Lowest level of a quantum-well structure with 250 meV barriers

In this cross-section the outer rectangles reach to infinity. The inner columns are 4, 5 and 5 nm wide, and the inner rows, from the top, 5, 3 and 3 nm high.

  1    2    3    4    5
  6   [7]  [8]  [9]  10
 11   12  [13] [14]  15
 16  [17] [18] [19] [20]
 21  [22]  23  [24]  25

Brackets mark the well material, with V = 0 and effective mass m = 0.067. Elsewhere V = 250 meV and m = 0.092. Bound the lowest level E of −∇·c∇ + V in the plane, where c = (38.1/m) meV·nm², and its binding energy below the continuum of the quantum wells. Then bound the probabilities of some well-occupied rectangles.

Bounds, including those on the binding energy and probabilities, are rounded outwards (lower ones down, upper ones up). Gaps, binding energies and the probabilities' ranges come from the printed bounds.

In meV and nm, c = 568.7 in the well and 414.1 outside. Motion along any one column or row costs at least that line's one-dimensional lowest level ε.

line | well widths | ε ≥
column 1, 6, 11, 16, 21 | no well | 250
column 2, 7, 12, 17, 22 | 5 nm and unbounded | 0
column 3, 8, 13, 18, 23 | 11 nm | 26.4
column 4, 9, 14, 19, 24 | unbounded | 0
column 5, 10, 15, 20, 25 | 3 nm | 125.4
row 1, 2, 3, 4, 5 | no well | 250
row 6, 7, 8, 9, 10 | 14 nm | 18.2
row 11, 12, 13, 14, 15 | 10 nm | 30.5
row 16, 17, 18, 19, 20 | unbounded | 0
row 21, 22, 23, 24, 25 | 4 nm and 5 nm | 75.6

The outermost lines put the continuum's edge between 75.6092 and 75.6093. With ε as the potential along the other axis, and the smaller c throughout, the adiabatic bound is E ≥ 26.5 by columns and 35.4 by rows. Hard walls around a 10×11 nm rectangle give E ≤ 568.7×221π²/12100 ≤ 102.6, too high to show binding.

Hersch's method gives each shared border its own number p, and adds p∫ψ² over that border to the energy on one side and −p∫ψ² on the other, which changes nothing in total. Each rectangle then separates into intervals with these Robin coefficients at their ends (c∂ψ/∂n + pψ = 0), and E is at least the lowest rectangle's level. The table gives each interval's two coefficients and its ground state, with rounded constants and coordinates measured within the rectangle, and adds up the exact levels, each rounded down.

rectangle | x ends: ground state | y ends: ground state | level ≥
1 | (open, −218): exp(0.526x) | (−192, open): exp(−0.464y) | 250 − 114.8 − 89.1 = 46.1
2 | (218, −56): sin(0.132x + 0.25) | (−296, open): exp(−0.715y) | 250 + 7.1 − 211.6 = 45.5
3 | (56, 12): cos(0.169x − 0.67) | (−298, open): exp(−0.720y) | 250 + 11.8 − 214.5 = 47.3
4 | (−12, 202): sin(0.206(5−x) + 0.40) | (−302, open): exp(−0.729y) | 250 + 17.6 − 220.3 = 47.3
5 | (−202, open): exp(−0.488x) | (−208, open): exp(−0.502y) | 250 − 98.6 − 104.5 = 46.9
6 | (open, −324): exp(0.782x) | (152, 192): cos(0.348y − 0.81) | 250 − 253.5 + 50.1 = 46.6
7 | (324, −124): sinh(0.158x + 0.28) | (128, 296): sin(0.324(5−y) + 0.56) | −14.2 + 59.7 = 45.5
8 | (124, 10): cos(0.190x − 0.86) | (−16, 298): sin(0.211(5−y) + 0.38) | 20.4 + 25.3 = 45.7
9 | (−10, 300): sin(0.219(5−x) + 0.39) | (−38, 302): sin(0.178(5−y) + 0.32) | 27.3 + 17.9 = 45.2
10 | (−300, open): exp(−0.724x) | (−20, 208): sin(0.192(5−y) + 0.36) | 250 − 217.4 + 15.2 = 47.8
11 | (open, −196): exp(0.473x) | (−126, −152): cosh(0.519y − 0.67) | 250 − 92.8 − 111.4 = 45.8
12 | (196, −218): cosh(0.527x + 1.5) | (−102, −128): cosh(0.464y − 0.59) | 250 − 115.2 − 89.4 = 45.4
13 | (218, 6): sin(0.220x + 0.52) | (40, 16): cos(0.178y − 0.38) | 27.4 + 17.9 = 45.3
14 | (−6, 240): sin(0.211(5−x) + 0.46) | (24, 38): cos(0.188y − 0.22) | 25.3 + 20.0 = 45.3
15 | (−240, open): exp(−0.580x) | (−142, 20): cosh(0.397(3−y) + 0.12) | 250 − 139.1 − 65.2 = 45.7
16 | (open, −322): exp(0.778x) | (44, 126): cos(0.342y − 0.30) | 250 − 250.4 + 48.5 = 48.1
17 | (322, −140): sinh(0.205x + 0.38) | (128, 102): cos(0.349y − 0.57) | −24.0 + 69.3 = 45.3
18 | (140, −22): sin(0.153x + 0.56) | (216, −40): sin(0.241y + 0.56) | 13.3 + 32.9 = 46.2
19 | (22, 158): cos(0.217x − 0.18) | (100, −24): cos(0.181y − 0.77) | 26.7 + 18.5 = 45.2
20 | (−158, open): exp(−0.278x) | (164, 142): cos(0.397y − 0.63) | −43.9 + 89.5 = 45.6
21 | (open, −286): exp(0.691x) | (open, −44): exp(0.106y) | 250 − 197.6 − 4.7 = 47.7
22 | (286, 112): cos(0.362x − 0.95) | (open, −128): exp(0.225y) | 74.3 − 28.9 = 45.4
23 | (−112, −182): cosh(0.470x − 0.66) | (open, −216): exp(0.522y) | 250 − 91.6 − 112.7 = 45.7
24 | (182, 240): cos(0.333x − 0.76) | (open, −100): exp(0.176y) | 63.2 − 17.6 = 45.6
25 | (−240, open): exp(−0.580x) | (open, −164): exp(0.396y) | 250 − 139.1 − 65.0 = 45.9

Hence E ≥ 45.2, set by rectangles 9 and 19. Subdividing tightens this. Each row below uses the optimal p on its grid for the lower bound, and Rayleigh–Ritz with piecewise biquadratic functions for the upper one. Those end in exponential tails.

parts per inner side | per open side | numbers p | lower | upper | gap/binding | time
1 | 1 | 40 | 45.60 | 48.74 | 11% | 10 ms
2 | 2 | 180 | 46.35 | 46.86 | 1.8% | 30 ms
4 | 4 | 760 | 46.60 | 46.73 | 0.45% | 80 ms
8 | 8 | 3120 | 46.680 | 46.712 | 0.11% | 0.5 s
16 | 17 | 13284 | 46.7023 | 46.7102 | 0.027% | 2.1 s

It binds by 28.8990 to 28.9070 meV (the table divides by the first), where the adiabatic bound allows 40.3 and the certificate 30.5.

Add a potential ±v where the ground state has probability P. As a trial state it gives E(±v) ≤ E ± vP, so with E ≤ 46.7102, Hersch's lower bounds on E(+v) and E(−v) confine P.

place | v | E(+v) ≥ | E(−v) ≥ | proved range of P | best trial state
8 | 5 | 47.4915 | 45.8122 | 15.6% to 18.0% | 16.8%
13 | 5 | 47.4584 | 45.8750 | 14.9% to 16.8% | 15.8%
14 | 5 | 47.4226 | 45.9113 | 14.2% to 16.0% | 15.1%
9 | 5 | 47.3281 | 45.9912 | 12.3% to 14.4% | 13.4%
the barrier | 5 | 46.9617 | 46.3925 | 5.0% to 6.4% | 5.7%